Rabi-coupled bosons on the anisotropic triangular lattice at filling 1

Each site of the infinite anisotropic triangular lattice (parallel chains, joined by zigzag bonds) holds any number of bosons a and b, with n = n_a + n_b. A site has 2 chain bonds and 4 zigzag bonds.
H = −Σ_chain K_ij − 3 Σ_zigzag K_ij + Σ u_i, with K_ij = a_i†a_j + b_i†b_j + h.c. and u = 15n_a(n_a − 1) + 15n_b(n_b − 1) − 12(a†b + b†a).
Bound e, the lowest energy per site at mean density ⟨n⟩ = 1.

Bounds and percentage ranges are rounded outwards (lower ends down, upper ends up). Gaps and other percentages come from the printed numbers.

Anderson's bound writes H as a sum of overlapping cluster Hamiltonians h, each at least its lowest level. A chemical potential handles the density: replacing u by v = u + 15n shifts e by 15. Each h conserves N = Σ n, so small N can be diagonalized (levels at or near the minimum are rounded down, to certified floors). For the tail of large N, h is bounded by a sum of one-site floors, since ±K_ij ≤ n_i + n_j, and minimizing over the composition, with a†b + b†a ≤ n, gives u ≥ (15/2)n² − 27n.
A chain bond has h = −K₁₂ + (1/14)(v₁ + v₂). On |b, b⟩, |a, b⟩, |a, a⟩, |b², 0⟩, |ab, 0⟩, |a², 0⟩ (symmetrized) it is [15/7, −(6/7)√2, 0, −2, 0, 0; −(6/7)√2, 15/7, −(6/7)√2, 0, −2, 0; 0, −(6/7)√2, 15/7, 0, 0, −2; −2, 0, 0, 30/7, −(6/7)√2, 0; 0, −2, 0, −(6/7)√2, 15/7, −(6/7)√2; 0, 0, −2, 0, −(6/7)√2, 30/7]. For N = 0…6 the lowest levels are 0, −0.786, −1.1888, −1.158, −0.658, 0.343, 1.851. For whole n the floor is (15/28)n² − (13/7)n ≥ 2n − 48/7 on each end, so h ≥ 2N − 96/7, which is at least 0.2857 from N = 7 on.
A zigzag bond has 3 times the h of a chain bond.
So e ≥ −15 − 1.1888 + 2 × (−3.5664) ≥ −23.322.

Trial states bound e from above. The best Gutzwiller product of one-site states that was found has probabilities P(0), P(1), … ≈ 0.270, 0.492, 0.207, 0.029, 0.002, <0.001, … with |⟨a⟩| = 0.68 and |⟨b⟩| = 0.68. From its unrounded amplitudes, on-site energy −8.4378 and hopping −12.7689 give e ≤ −21.206. Products of clusters of 2 sites, holding 1/4 of the zigzag bonds, give −21.238.

In the table, a cluster's bonds first have equal weights within a class, each with its share of its ends. Then each u, n and bond gets its own weight. The chemical potential is optimized for every entry. Sectors up to the listed N are certified one by one, on symmetric states, which hold the lowest level by Perron–Frobenius. Gaps from the reweighted bounds to −21.238 are relative to T = 12.8, the size of the hopping energy in the cluster product.
clusters | sites | N ≤ | states in the largest sector | e ≥ (equal) | e ≥ (reweighted) | gap | seconds
bonds | 2, 2 | 18 | 670 | −23.322 | −23.322 | 16% | 0.5
pairs of adjacent bonds of one class | 3, 3 | 11 | 2240 | −22.570 | −22.545 | 10% | 1
triangles | 3 | 11 | 2240 | −22.544 | −22.537 | 10% | 0.7
two triangles on one bond | 4, 4 | 14 | 58200 | −22.212 | −22.197 | 7.5% | 18

Once averaged over the lattice's symmetries, a state has the same ⟨n⟩, ⟨u⟩ and ⟨K⟩ throughout each class, and reweighting exploits that. The optimum of the equally weighted two triangles on one bond has these uncertified averages (leaving out a cluster whose bonds' best weights are nearly 0, where any missing share lies):
part | averages | its best share of the class's u or K
α: 2 sites of degree 3 | ⟨n⟩ = 1.00, ⟨u⟩ = −8.99 | 0.61
β: 2 sites of degree 2 | ⟨n⟩ = 1.00, ⟨u⟩ = −9.09 | 0.38
1 chain bond α–α | ⟨K⟩ = 1.86 | 0.99
4 zigzag bonds α–β | ⟨K⟩ = 1.88 | 0.99
After reweighting, ⟨u⟩ = −9.02 on sites, ⟨K⟩ = 1.86 on chain bonds and ⟨K⟩ = 1.89 on zigzag bonds. Leaving the weights of n, of u or of the bonds unoptimized gives −22.207, −22.210 or −22.208. With all weights free, also making equivalent sites agree on every P(n) up to n = 4 gives −22.196. Thus −22.196 ≤ e ≤ −21.238, and the Gutzwiller bound is too high by 0.25% to 7.8% of T.

With the hopping scaled by s, using reweighted triangles:
s | e ≥ | Gutzwiller e ≤
1/4 | −13.273 | −12.576
1/2 | −16.075 | −15.100
3/4 | −19.244 | −18.068
5/4 | −25.892 | −24.436
3/2 | −29.282 | −27.724
2 | −36.127 | −34.407
As e is concave in s, the true hopping energy at s = 1 is at least (−36.127 + 21.238)/1 = −14.889 and at most (−21.238 + 13.273)/0.75 = −10.62.